Free energy of a sixteen-vertex model on the square lattice

Each edge of the infinite square lattice is empty (0) or carries a bond (1). A vertex has Boltzmann weight 3 with no bond or two bonds in line; 1 with one bond, two bonds at a right angle or three bonds; and is otherwise forbidden. Bound κ = lim Z^(1/N), where Z sums these weights on a rectangle of N vertices, with the outgoing edges free. The free energy per vertex is −kT ln κ.

Bounds are rounded outwards (lower ones down, upper ones up). Gaps and percentages come from the printed numbers.

Let λₙ and μₙ be the growth factors of Z per row on an open strip and on a cylinder, with rows of n vertices. Building Z column by column instead uses a matrix S that is symmetric, because the weights are mirror symmetric. Rayleigh's principle for S, with half of a strip as trial vector, gives κ^(n−m) ≥ λₙ/λₘ for even m < n, and tr Sⁿ gives κⁿ ≤ μₙ for even n (Calkin–Wilf).

Each growth factor is the top eigenvalue of a transfer matrix T, in which a row stands for the n edges that lead to the next. Rows equivalent under spatial symmetry form one class. Entry (i, j) sums the weights of all rows of class j that can follow one of class i. Rows that are forbidden, or that nothing can follow, are left out.

With no vertices a row is one free edge, so λ₀ = 2.
Strip of 1, on 0, 1: T = [8 4; 4 5], so λ₁ = (13 + √73)/2 ≈ 10.772.
Strip of 2, on 00, 01, 11: T = [32 32 8; 16 28 10; 8 20 17] has the characteristic factor x³ − 77x² + 1140x − 3456, so λ₂ ≈ 58.532.
Cylinder of 2, joined both ways round, on 00, 01, 11: T = [20 16 4; 8 15 5; 4 10 11] has the characteristic factor x² − 42x + 323, so μ₂ = 21 + √118 ≈ 31.863.
Strip of 3, on 000, 001, 010, 011, 101, 111: T = [128 128 64 64 32 16; 64 112 32 56 40 20; 64 64 80 80 16 20; 32 56 40 88 20 34; 32 80 16 40 59 25; 16 40 20 68 25 56] maps (30, 21, 21, 16, 15, 12) to (9568, 6680, 6704, 5092, 4801, 3875), so 6680/21 ≤ λ₃ ≤ 3875/12. Numerically, λ₃ ≈ 318.90.
Cylinder of 3, on 000, 001, 011, 111: T = [72 96 48 8; 32 74 48 10; 16 48 59 17; 8 30 51 36] maps (40, 27, 21, 17) to (6616, 4456, 3464, 2813), so 3464/21 ≤ μ₃ ≤ 2813/17. Numerically, μ₃ ≈ 165.15.
Strip of 4, on 0000, 0001, 0010, 0011, 0101, 0110, 0111, 1001, 1011, 1111: T = [512 512 512 256 256 128 128 128 128 32; 256 448 256 224 224 64 112 160 160 40; 256 256 448 224 224 160 160 64 112 40; 128 224 224 304 160 80 176 80 176 68; 128 224 224 160 268 80 140 80 158 50; 128 128 320 160 160 272 272 32 80 68; 64 112 160 176 140 136 292 40 118 112; 128 320 128 160 160 32 80 218 200 50; 64 160 112 176 158 40 118 100 247 85; 32 80 80 136 100 68 224 50 170 185] maps (41, 29, 29, 22, 21, 22, 17, 20, 16, 13) to (71712, 50136, 50376, 38340, 36306, 38532, 29424, 35394, 27645, 22473), so 27645/16 ≤ λ₄ ≤ 35394/20. Numerically, λ₄ ≈ 1738.8.
Cylinder of 4, on 0000, 0001, 0011, 0101, 0111, 1111: T = [272 512 256 128 128 16; 128 356 224 112 136 20; 64 224 242 80 176 34; 64 224 160 153 158 25; 32 136 176 79 221 56; 16 80 136 50 224 119] maps (52, 36, 28, 27, 22, 18) to (46304, 32120, 24812, 23929, 19491, 15940), so 15940/18 ≤ μ₄ ≤ 32120/36. Numerically, μ₄ ≈ 889.06.

Each eigenvalue lies between a Rayleigh quotient and the largest ratio (Tv)ᵢ/vᵢ of a positive vector (Collatz–Wielandt), and what follows uses those enclosures unrounded, or the exact values. The table skips some odd n, takes the best m, and gives the least gap so far in ln κ over the estimated entropy, Δ ≈ 1.17 per vertex.
n | m | κ ≥ | κ ≤ | gap/Δ | time
1 | 0 | 5.3860 | – | – | <0.01 s
2 | 0 | 5.4098 | 5.6448 | 3.6% | <0.01 s
3 | 2 | 5.4482 | – | 3.0% | <0.01 s
4 | 2 | 5.4503 | 5.4606 | 0.16% | <0.01 s
5 | 4 | 5.4537 | – | 0.11% | <0.01 s
6 | 4 | 5.45393 | 5.45457 | 0.010% | <0.01 s
8 | 6 | 5.454246 | 5.454291 | 0.00071% | <0.01 s
10 | 8 | 5.4542728 | 5.4542763 | 5.5×10⁻⁵% | 0.01 s
12 | 10 | 5.45427515 | 5.45427543 | 4.4×10⁻⁶% | 0.04 s
14 | 12 | 5.454275346 | 5.454275369 | 3.6×10⁻⁷% | 0.2 s

In ln κ, the row n = 4 lies 0.062% of Δ below the best lower bound and 0.099% above the best upper one, whereas the naive λ₄^(1/4) = 6.457 lies 14% above the upper.

Altogether 1.6963997682 ≤ ln κ ≤ 1.6963997726. Averaging each vertex weight independently, like Pauling, gives κ ≈ 4 × 21/16 = 5.2500, whose logarithm lies 3.3% of Δ below the lower bound.